Anticommuting sets for the transverse-field Ising model on an infinite decorated chain of four sites per cell

Each site has a spin ½ with Pauli matrices X, Y, Z, and a string is a product of these. H is the sum of h over all shifts of the site numbers by multiples of 4. Enclose the ground-state energy per cell, e₀, for
  (a) h = −2Z₁Z₂ − Z₁Z₄ − 2Z₃Z₄ − 2Z₃Z₇ − 2X₁ − X₂ − 2X₃ − 2X₄
  (b) h = −3Z₁Z₂ − Z₁Z₄ − 3Z₃Z₄ − 3Z₃Z₇ − 5X₁ − 5X₂ − 5X₃ − X₄
  (c) h = −2Z₁Z₂ − 3Z₁Z₄ − Z₃Z₄ − Z₃Z₇ − 4X₁ − X₂ − 5X₃ − 4X₄

Bounds are rounded outwards (lower ones down, upper ones up). Percentages come from the rounded numbers as printed.

(a) Giving each term its own lowest eigenvalue, e₀ ≥ −14. After averaging the state over shifts, a string and its shifts have the same mean. These terms anticommute:
  Z₁Z₂ with X₁, X₂
  Z₁Z₄ with X₁, X₄
  Z₃Z₄ with X₃, X₄
  Z₃Z₇ with X₃, X₇
A sum Σ aP of mutually anticommuting strings squares to Σ a², so it is at least −√(Σ a²). Splitting the terms into such groups,
  −2X₁ − 2Z₁Z₂ ≥ −√(4 + 4) = −2√2
  −2X₃ − 2Z₃Z₇ ≥ −√(4 + 4) = −2√2
  −2X₄ − 2Z₃Z₄ ≥ −√(4 + 4) = −2√2
  −X₂ − Z₁Z₄ ≥ −2 (term by term)
and e₀ ≥ −2 − 6√2 ≥ −10.4853.

Putting a = ⟨P⟩ gives Σ⟨P⟩² ≤ 1 on any such set. These inequalities can be added with weights, even where the sets overlap. The weighted sets
  1 × {Z₁Z₂, X₁}
  1 × {Z₁Z₂, X₂}
  1 × {Z₁Z₄, X₁}
  2 × {Z₃Z₄, X₄}
  2 × {Z₃Z₇, X₃}
add up to 2⟨Z₁Z₂⟩² + ⟨Z₁Z₄⟩² + 2⟨Z₃Z₄⟩² + 2⟨Z₃Z₇⟩² + 2⟨X₁⟩² + ⟨X₂⟩² + 2⟨X₃⟩² + 2⟨X₄⟩² ≤ 7. By Cauchy–Schwarz, with each squared coupling divided by its coefficient in that sum,
  ⟨h⟩² ≤ 7·(4/2 + 1 + 4/2 + 4/2 + 4/2 + 1 + 4/2 + 4/2) = 98,
so e₀ ≥ −7√2 ≥ −9.8995.

For an upper bound, take these blocks side by side (unnormalized, with Z = 1 on ↑), repeated every four sites:
  3|↑↑⟩ + |↑↓⟩ + |↓↑⟩ + |↓↓⟩ on sites 1 and 2, with ⟨X₁⟩ = ⟨Z₁⟩ = ⟨X₂⟩ = ⟨Z₁Z₂⟩ = 2/3
  6|↑↑⟩ + 2|↑↓⟩ + |↓↑⟩ + |↓↓⟩ on sites 3 and 4, with ⟨X₃⟩ = 8/21, ⟨Z₃⟩ = 19/21, ⟨X₄⟩ = 13/21, ⟨Z₄⟩ = ⟨Z₃Z₄⟩ = 16/21
A term's mean is the product of its parts' means in the blocks. This gives ⟨h⟩ = −2·(2/3) − (2/3)·(16/21) − 2·(16/21) − 2·(19/21)·(19/21) − 2·(2/3) − 2/3 − 2·(8/21) − 2·(13/21) = −3970/441 ≤ −9.0022.

Hence −9.8995 ≤ e₀ ≤ −9.0022, a gap of 10% of the trial energy's depth below the spectrum's mean (at 0). A ring of 12 sites gives −9.136 (uncertified).

(b) Term by term, e₀ ≥ −26. Grouping the terms,
  −5X₁ − Z₁Z₄ ≥ −√(25 + 1) = −√26
  −5X₂ − 3Z₁Z₂ ≥ −√(25 + 9) = −√34
  −5X₃ − 3Z₃Z₇ ≥ −√(25 + 9) = −√34
  −X₄ − 3Z₃Z₄ ≥ −√(1 + 9) = −√10
and e₀ ≥ −√10 − √26 − 2√34 ≥ −19.9233.

The weighted sets
  2 × {Z₁Z₂, X₁}
  4 × {Z₁Z₂, X₂}
  2 × {Z₁Z₄, X₁}
  2 × {Z₃Z₄, X₃}
  1 × {Z₃Z₄, X₄}
  3 × {Z₃Z₇, X₃}
add up to 6⟨Z₁Z₂⟩² + 2⟨Z₁Z₄⟩² + 3⟨Z₃Z₄⟩² + 3⟨Z₃Z₇⟩² + 4⟨X₁⟩² + 4⟨X₂⟩² + 5⟨X₃⟩² + ⟨X₄⟩² ≤ 14. By Cauchy–Schwarz,
  ⟨h⟩² ≤ 14·(9/6 + 1/2 + 9/3 + 9/3 + 25/4 + 25/4 + 25/5 + 1) = 371,
so e₀ ≥ −√371 ≥ −19.2614.

For an upper bound, take these blocks side by side, repeated every four sites:
  6|↑↑⟩ + 4|↑↓⟩ + 4|↓↑⟩ + 5|↓↓⟩ on sites 1 and 2, with ⟨X₁⟩ = ⟨X₂⟩ = 88/93, ⟨Z₁⟩ = 11/93, ⟨Z₁Z₂⟩ = 29/93
  7|↑↑⟩ + |↑↓⟩ + 2|↓↑⟩ + |↓↓⟩ on sites 3 and 4, with ⟨X₃⟩ = 6/11, ⟨Z₃⟩ = ⟨Z₃Z₄⟩ = 9/11, ⟨X₄⟩ = 18/55, ⟨Z₄⟩ = 51/55
This gives ⟨h⟩ = −3·(29/93) − (11/93)·(51/55) − 3·(9/11) − 3·(9/11)·(9/11) − 5·(88/93) − 5·(88/93) − 5·(6/11) − 18/55 ≤ −18.0248.

Hence −19.2614 ≤ e₀ ≤ −18.0248, a gap of 6.9% of the trial energy's depth below the spectrum's mean (at 0). A ring of 12 sites gives −18.211.

(c) Term by term, e₀ ≥ −21. Grouping the terms,
  −4X₁ − 3Z₁Z₄ ≥ −√(16 + 9) = −5
  −X₂ − 2Z₁Z₂ ≥ −√(1 + 4) = −√5
  −5X₃ − Z₃Z₇ ≥ −√(25 + 1) = −√26
  −4X₄ − Z₃Z₄ ≥ −√(16 + 1) = −√17
and e₀ ≥ −5 − √5 − √17 − √26 ≥ −16.4582.

The weighted sets
  5 × {Z₁Z₂, X₁}
  2 × {Z₁Z₂, X₂}
  3 × {Z₁Z₄, X₁}
  8 × {Z₁Z₄, X₄}
  5 × {Z₃Z₄, X₃}
  5 × {Z₃Z₇, X₃}
add up to 7⟨Z₁Z₂⟩² + 11⟨Z₁Z₄⟩² + 5⟨Z₃Z₄⟩² + 5⟨Z₃Z₇⟩² + 8⟨X₁⟩² + 2⟨X₂⟩² + 10⟨X₃⟩² + 8⟨X₄⟩² ≤ 28. By Cauchy–Schwarz,
  ⟨h⟩² ≤ 28·(4/7 + 9/11 + 1/5 + 1/5 + 16/8 + 1/2 + 25/10 + 16/8) = 13536/55,
so e₀ ≥ −15.6879.

For an upper bound, take these blocks side by side, repeated every four sites:
  7|↑↑↑⟩ + 4|↑↑↓⟩ + 4|↑↓↑⟩ + 3|↑↓↓⟩ + 3|↓↑↑⟩ + 4|↓↑↓⟩ + 4|↓↓↑⟩ + 6|↓↓↓⟩ on sites 1, 2 and 4, with ⟨X₁⟩ = 142/167, ⟨X₂⟩ = ⟨X₄⟩ = 152/167, ⟨Z₄⟩ = 13/167, ⟨Z₁Z₂⟩ = ⟨Z₁Z₄⟩ = 67/167
  |↑⟩ + |↓⟩ on site 3, with ⟨X₃⟩ = 1, ⟨Z₃⟩ = 0
This gives ⟨h⟩ = −2·(67/167) − 3·(67/167) − 4·(142/167) − 152/167 − 5 − 4·(152/167) = −2498/167 ≤ −14.9580.

Hence −15.6879 ≤ e₀ ≤ −14.9580, a gap of 4.9% of the trial energy's depth below the spectrum's mean (at 0). A ring of 12 sites gives −15.092.